A bulk exciton with Rashba coupling in both bands

In effective atomic units, H = ½p² + 0.75(σ_xp_y − σ_yp_x) − 0.1(τ_xp_y − τ_yp_x) − 1/r describes the relative motion at zero total momentum, with Pauli matrices σ and τ for the two carriers and no exchange. Enclose E, the second level with J_z = L_z + (σ_z + τ_z)/2 = 0, even parity under x → −x combined with σ_xτ_x and even parity in z, in the 3D continuum.

Bounds are rounded outwards (lower ones down, upper ones up). Gaps and percentages come from the printed numbers.

The mirror parity makes the two helicities equal, so the couplings add. Without the attraction, H₀ has in this sector the lowest band ½p² − √((0.65p_y)² + (0.65p_x)²). Its minimum is at |p| = 0.65, where the energy is E₀ = −0.65²/2 = −0.21125. Below, a label (m, spin) stands for its normalized projection on the mirror sector, so that m = 0 with ↑↓ has the spinor (|↑↓⟩ + |↓↑⟩)/√2.

Giving 0.215p² to the attraction puts its second level in this sector, n = 2, at −0.125/0.43. Then the band of H₀ − 0.215p² starts at −0.65²/1.14 = −169/456. Together, E ≥ −0.6614.

To prove E ≥ ε, show that H − ε has at most one negative eigenvalue. For a share t of the kinetic energy, write H − ε = [t(p² + λ²)/2 − 1/r] + W. The bracket is diagonal in the Sturmians, which are Coulomb functions with the common exponent λ and ⟨1/r⟩ = 1. Its entries are tλn − 1, with n = radial nodes + ℓ + 1, so only the first few are negative. If W ≥ 0, then W ≥ WP(PWP)⁻¹PW for any projector P (Aronszajn), and with P on a few Sturmians that leaves a finite matrix.

Now P takes all Sturmians with n ≤ N. The upper bound is Rayleigh–Ritz's in the same shells, with its own λ, and both are checked in interval arithmetic.
N | functions | λ | t | lower | upper | gap/binding | seconds, given λ
2 | 3 | 1 | 0.38 | −0.55 | −0.12 | 2.4 | 0.007
3 | 6 | 0.95 | 0.33 | −0.465 | −0.320 | 0.81 | 0.008
5 | 15 | 0.95 | 0.26 | −0.403 | −0.3805 | 0.13 | 0.008
7 | 28 | 0.95 | 0.245 | −0.3909 | −0.3887 | 0.012 | 0.01
10 | 55 | 0.95 | 0.24 | −0.389756 | −0.389708 | 2.7e-4 | 0.01
14 | 105 | 0.95 | 0.24 | −0.389733287 | −0.38973309 | 1.1e-6 | 0.02
20 | 210 | 0.95 | 0.24 | −0.389733202117 | −0.389733202081 | 2.0e-10 | 0.04
The binding energy obeys 0.178483202081 ≤ E₀ − E ≤ 0.178483202117, and relative gaps use its lower end. The earlier lower bound falls short of the best upper one by 152% (shared kinetic energy).

Keeping only the lowest angular momenta, at N = 10 and the same λ, with t searched afresh:
max ℓ | its weight in ψ at N = 20 (uncertified) | lower | upper
0 | 0.4423 | −0.54 | −0.12
1 | 0.4148 | −0.456 | −0.351
2 | 0.0958 | −0.418 | −0.377
3 | 0.0356 | −0.3973 | −0.3866
4 | 0.0083 | −0.3915 | −0.38880

The best Ritz function's moments (uncertified) are ⟨1/r⟩ ≈ 0.317, ⟨r⟩ ≈ 4.21, ⟨σ_xp_y − σ_yp_x⟩ ≈ −0.711, ⟨τ_xp_y − τ_yp_x⟩ ≈ −0.711 and ⟨σ·τ⟩ ≈ 1.00.

Other levels, bounded the same way:
sector | level | lower | upper | level − E ≥ | ≤
J_z = 0, odd mirror parity, even in z | 1 | −1.04546 | −1.04545 | −0.65573 | −0.65571
J_z = 1, even in z | 1 | −0.96764 | −0.96763 | −0.57791 | −0.57789
J_z = 2, even in z | 1 | −0.64157 | −0.64155 | −0.25184 | −0.25181
J_z = 0, even mirror parity, even in z | 1 | −0.84128 | −0.84127 | −0.45155 | −0.45153

Varying a factor on the coupling:
factor | E₀ | binding at least | at most
0.3 | −0.01901 | 0.13872 | 0.13873
0.7 | −0.1035 | 0.16441 | 0.16442
1 | −0.21125 | 0.17848 | 0.17849
1.4 | −0.4141 | 0.19129 | 0.19132